Density-matrix bounds for 1,2-dioxetanedione (C₂O₄) as the C1–O1 bond stretches, (8e, 8o)

The model geometry is planar C2v, with these bond lengths in Å: C1–O1, C2–O4 1.17; C1–O2, C2–O3 1.39; C1–C2 1.55; O2–O3 1.42. Angle: O1–C1–C2 142°. From there C1–O1 is set to r = 1.17, 1.4, 1.7, 2, 2.3 and 2.9 Å, the pieces moving rigidly. At each point H is the Coulomb Hamiltonian of 8 electrons in the 8 natural orbitals of a ¹A′ CASSCF/6-31G solution, with 18 inner orbitals (16 a′, 2 a″) kept full. This finite model is defined by its integrals in double precision, and its lower bounds say nothing about the continuum.

Orbitals at 1.17 Å (Cs labels; main atomic weights):
1 (a′): σ(C1–O1, C2–O4); O1/O4 2p 66%, C 2p 20%
2 (a′): σ(C1–O1, C2–O4); O1/O4 2p 65%, C 2p 25%
3 (a″): π(C–O, C–C); O1/O4 2p 56%, C 2p 41%
4 (a″): π(C1–O1, C2–O4); O1/O4 2p 71%, C 2p 28%
5 (a″): π*(C1–O1, C2–O4); C 2p 51%, O1/O4 2p 42%
6 (a″): π*(C–O, C–C); C 2p 63%, O1/O4 2p 28%
7 (a′): σ*(C1–O1, C2–O4); C 2s 30%, O1/O4 2p 23%, C 2p 20%, non-valence 12%
8 (a′): σ*(C1–O1, C2–O4); C 2p 26%, C 2s 25%, O1/O4 2p 23%, non-valence 12%

E(r) is H's lowest singlet eigenvalue, in millihartree (mEh) from −374.829 hartree. The correlation energy will mean its depth below the restricted Hartree–Fock solution of H that is reached from Φ, the closed-shell determinant of these orbitals with most weight in that state. How do the lower bounds hold up along this path, and do MP2 or coupled cluster fall below them?

Energy bounds are rounded outwards (lower ones down, upper ones up), and MP2, CCSD and CCSD(T) energies towards E. The bounds' gaps, and the percentages that follow, come from the printed numbers.

⟨H⟩ is linear in the one- and two-electron density matrices (the moments), so its minimum under conditions that every state obeys is a lower bound, here certified in interval arithmetic. The minimizing moments are called the optimum. With annihilators a, occupations n = a†a and their total N, ⟨B†B⟩ ≥ 0 for any linear combination B of monomials aa (D), a†a† (Q) or a†a (G). For aaa (T1) or a†aa (T2), the three-electron terms cancel in ⟨B†B + BB†⟩ ≥ 0. The moments are spin-invariant, and obey the sum rules ⟨X(N − 8)⟩ = ⟨XS_z⟩ = 0 for X = 1 or a†a.

Full CI gives the trial state Ψ (¹A′), which is numerically exact, so the gaps below are the lower bounds' own slack.
r | natural occupations | weight of Φ | correlation energy | E ≤
1.17 Å | 1.98 1.98 1.94 1.93 0.08 0.05 0.02 0.02 | 0.92 | 151 | −151.758
1.4 Å | 1.98 1.96 1.93 1.87 0.13 0.06 0.04 0.02 | 0.88 | 184 | −120.825
1.7 Å | 1.98 1.94 1.89 1.74 0.27 0.11 0.06 0.02 | 0.79 | 218 | −30.970
2 Å | 1.98 1.94 1.73 1.48 0.52 0.27 0.06 0.02 | 0.62 | 212 | 32.776
2.3 Å | 1.98 1.94 1.49 1.22 0.79 0.51 0.06 0.02 | 0.42 | 203 | 61.762
2.9 Å | 1.98 1.94 1.17 1.04 0.96 0.83 0.06 0.02 | 0.24 | 204 | 74.819

Lower bounds, with each gap as a share of the correlation energy:
r | DQ | DQG | DQG+T1 | DQG+T1+T2
1.17 Å | −1733 (1047%) | −156.69 (3.3%) | −153.85 (1.4%) | −151.919 (0.11%)
1.4 Å | −2109 (1081%) | −129.15 (4.5%) | −124.30 (1.9%) | −121.426 (0.33%)
1.7 Å | −2212 (1000%) | −45.41 (6.6%) | −36.50 (2.5%) | −32.653 (0.77%)
2 Å | −2183 (1045%) | 18.17 (6.9%) | 27.49 (2.5%) | 30.916 (0.88%)
2.3 Å | −2134 (1082%) | 49.69 (5.9%) | 58.55 (1.6%) | 60.876 (0.44%)
2.9 Å | −2061 (1047%) | 67.22 (3.7%) | 73.244 (0.77%) | 74.533 (0.14%)
mean seconds | 0.3 | 0.6 | 1.4 | 9.2

Next is the DQG optimum, uncertified. An eigenvalue is the least value of a condition's mean square over B with coefficients of norm 1 (– if above −10⁻⁵).
r | DQG gap | largest difference from Ψ's occupations | T1 eigenvalue | T2 eigenvalue | gap closed by T1
1.17 Å | 4.932 | 0.010 | −0.0037 | −0.0052 | 58%
1.4 Å | 8.325 | 0.018 | −0.0079 | −0.012 | 58%
1.7 Å | 14.44 | 0.014 | −0.019 | −0.029 | 62%
2 Å | 14.606 | 0.059 | −0.028 | −0.042 | 64%
2.3 Å | 12.072 | 0.043 | −0.038 | −0.066 | 73%
2.9 Å | 7.599 | 0.049 | −0.058 | −0.093 | 79%

At 1.17 Å, Ψ has the leading weights |22220000⟩ 0.917, |22111100⟩ 0.024, |22202000⟩ 0.011 (digits are occupations of that point's natural orbitals, in order). The DQG optimum violates T1, for example on orbitals 3 [π(C–O, C–C)], 5 [π*(C1–O1, C2–O4)] and 6 [π*(C–O, C–C)]. For B = a₆↑a₅↑a₃↑ (braces are anticommutators), {B†, B} = n₃↑n₅↑n₆↑ + (1−n₃↑)(1−n₅↑)(1−n₆↑) = 1 − n₃↑ − n₅↑ − n₆↑ + n₃↑n₅↑ + n₃↑n₆↑ + n₅↑n₆↑ has the mean 0.0006 in Ψ, but −0.0009 in that optimum. Alone, this inequality gains next to nothing.

That optimum also violates T2, for example on orbitals 1, 2 [σ(C1–O1, C2–O4)], 4 [π(C1–O1, C2–O4)], 5 [π*(C1–O1, C2–O4)], 6 [π*(C–O, C–C)] and 7 [σ*(C1–O1, C2–O4)]. Take B₁ = a†₂↑a₆↑a₄↑, B₂ = a†₁↑a₅↑a₄↑ and B₃ = a†₇↑a₆↑a₅↑.
rounded mean of | Ψ | DQG
{B₁†, B₁} = (1−n₂↑)n₄↑n₆↑ + n₂↑(1−n₄↑)(1−n₆↑) = n₂↑ − n₂↑n₄↑ − n₂↑n₆↑ + n₄↑n₆↑ | 0.0207 | 0.0268
{B₂†, B₂} = (1−n₁↑)n₄↑n₅↑ + n₁↑(1−n₄↑)(1−n₅↑) | 0.0146 | 0.0122
{B₃†, B₃} = n₅↑n₆↑(1−n₇↑) + (1−n₅↑)(1−n₆↑)n₇↑ | 0.0087 | 0.0051
{B₁†, B₂} = −[n₄↑ + (1−n₄↑)]a†₁↑a†₆↑a₅↑a₂↑ = −a†₁↑a†₆↑a₅↑a₂↑ | −0.0011 | −0.0001
{B₁†, B₃} = [n₆↑ + (1−n₆↑)]a†₄↑a†₇↑a₅↑a₂↑ = a†₄↑a†₇↑a₅↑a₂↑ | −0.0072 | −0.0080
{B₂†, B₃} = −[n₅↑ + (1−n₅↑)]a†₄↑a†₇↑a₆↑a₁↑ = −a†₄↑a†₇↑a₆↑a₁↑ | −0.0067 | −0.0077
For B = B₁ + 2B₂ + 3B₃, the last column gives ⟨B†B + BB†⟩ = 0.0268 + 4×0.0122 + 9×0.0051 − 4×0.0001 − 6×0.0080 − 12×0.0077 = −0.0193, against 0.0294 in Ψ. Alone, this 3×3 block gains next to nothing.

At 2 Å, where the DQG gap is largest in mEh, Ψ has the leading weights |22220000⟩ 0.618, |22202000⟩ 0.168, |22111100⟩ 0.076. The DQG optimum violates T1, for example on orbitals 3 [σ(C1–O1)], 4 [π(C1–O1)], 5 [π*(C1–O1)] and 6 [σ*(C1–O1)]. Take B₁ = a₆↓a₆↑a₃↑ and B₂ = a₆↑a₅↑a₄↓.
rounded mean of | Ψ | DQG
{B₁†, B₁} = n₃↑n₆↑n₆↓ + (1−n₃↑)(1−n₆↑)(1−n₆↓) = 1 − n₃↑ − n₆↑ − n₆↓ + n₃↑n₆↑ + n₃↑n₆↓ + n₆↑n₆↓ | 0.003 | −0.002
{B₂†, B₂} = n₄↓n₅↑n₆↑ + (1−n₄↓)(1−n₅↑)(1−n₆↑) | 0.003 | −0.003
{B₁†, B₂} = −[n₆↑ + (1−n₆↑)]a†₃↑a†₆↓a₅↑a₄↓ = −a†₃↑a†₆↓a₅↑a₄↓ | −0.001 | 0.013
The last column's −0.003 for B₂ is already impossible, and the cross term makes it worse. For B = B₁ − B₂, ⟨B†B + BB†⟩ = −0.002 − 0.003 − 2×0.013 = −0.031, against 0.008 in Ψ. Alone, this 2×2 block gives E ≥ 18.92, closing 5.1% of the gap.

That optimum also violates T2, for example on orbitals 3 [σ(C1–O1)], 4 [π(C1–O1)], 5 [π*(C1–O1)] and 6 [σ*(C1–O1)]. Take B₁ = a†₆↓a₆↑a₅↑ and B₂ = a†₄↓a₆↑a₃↑.
rounded mean of | Ψ | DQG
{B₁†, B₁} = n₅↑n₆↑(1−n₆↓) + (1−n₅↑)(1−n₆↑)n₆↓ = n₆↓ + n₅↑n₆↑ − n₅↑n₆↓ − n₆↑n₆↓ | 0.002 | 0.002
{B₂†, B₂} = n₃↑(1−n₄↓)n₆↑ + (1−n₃↑)n₄↓(1−n₆↑) | 0.003 | 0.001
{B₁†, B₂} = [n₆↑ + (1−n₆↑)]a†₄↓a†₅↑a₆↓a₃↑ = a†₄↓a†₅↑a₆↓a₃↑ | 0.001 | −0.013
In the last column the cross term's size exceeds the Cauchy–Schwarz limit √(0.002×0.001) = 0.001. For B = B₁ + B₂, ⟨B†B + BB†⟩ = 0.002 + 0.001 − 2×0.013 = −0.023, against 0.007 in Ψ. Alone, this 2×2 block gives E ≥ 18.70, closing 3.6% of the gap.

At 2.9 Å, Ψ has the leading weights |22220000⟩ 0.239, |22111100⟩ 0.225, |22202000⟩ 0.210. The DQG optimum violates T2, for example on orbitals 3 [σ(C1–O1)], 4 [π(C1–O1)], 5 [π*(C1–O1)] and 6 [σ*(C1–O1)]. Take B₁ = a†₅↓a₄↑a₃↑ and B₂ = a†₃↓a₆↑a₃↑.
rounded mean of | Ψ | DQG
{B₁†, B₁} = n₃↑n₄↑(1−n₅↓) + (1−n₃↑)(1−n₄↑)n₅↓ = n₅↓ + n₃↑n₄↑ − n₃↑n₅↓ − n₄↑n₅↓ | 0.391 | 0.479
{B₂†, B₂} = n₃↑(1−n₃↓)n₆↑ + (1−n₃↑)n₃↓(1−n₆↑) | 0.156 | 0.029
{B₁†, B₂} = −[n₃↑ + (1−n₃↑)]a†₃↓a†₄↑a₆↑a₅↓ = −a†₃↓a†₄↑a₆↑a₅↓ | 0.244 | 0.181
In the last column the cross term's size exceeds the Cauchy–Schwarz limit √(0.479×0.029) = 0.118. For B = B₁ − 2B₂, ⟨B†B + BB†⟩ = 0.479 + 4×0.029 − 4×0.181 = −0.129, against 0.039 in Ψ. Alone, this 2×2 block, the better of two tried, gives E ≥ 67.45, closing 3.0% of the gap.

MP2, CCSD (iterated from the CISD amplitudes) and CCSD(T) are floating-point values for the same H, on the restricted Hartree–Fock solution that Φ relaxes to. A value below a lower bound is marked with the first rung that shows it. A – means that the method was not run, the reference being too poor, or did not converge. A ? means that the printed bounds do not decide. Unmarked values lie above E.
r | HOMO–LUMO gap (hartree) | MP2 | CCSD | CCSD(T)
1.17 Å | 0.73 | −126.3 | −150.78 | −151.15
1.4 Å | 0.58 | −91.2 | −118.2 | −119.38
1.7 Å | 0.45 | 46.5 | −19.4 | −32.26 ?
2 Å | 0.45 | 163.9 | 49.7 | 21.9 < DQG+T1
2.3 Å | 0.49 | 194.3 | 69.7 | 55.6 < DQG+T1
2.9 Å | 0.48 | 211.6 | – | –
CCSD(T) is below this H's exact energy at 2 Å and 2.3 Å, at 2 Å by at least 30.916 − 21.9 = 9.016 mEh (4.3% of the correlation energy).

One point's lower bound and another's upper bound enclose E(2.9 Å) − E(1.17 Å), which the trial energies put at 226.577.
conditions | at least | at most | width over that
DQG | 67.22 − (−151.758) = 218.978 | 74.819 − (−156.69) = 231.509 | 5.5%
DQG+T1 | 73.244 − (−151.758) = 225.002 | 74.819 − (−153.85) = 228.669 | 1.6%
DQG+T1+T2 | 74.533 − (−151.758) = 226.291 | 74.819 − (−151.919) = 226.738 | 0.20%
DQG proves that 1.17 Å is the lowest of these points in this orbital space, whereas DQ cannot rule out 1.4 Å, 1.7 Å, 2 Å, 2.3 Å or 2.9 Å.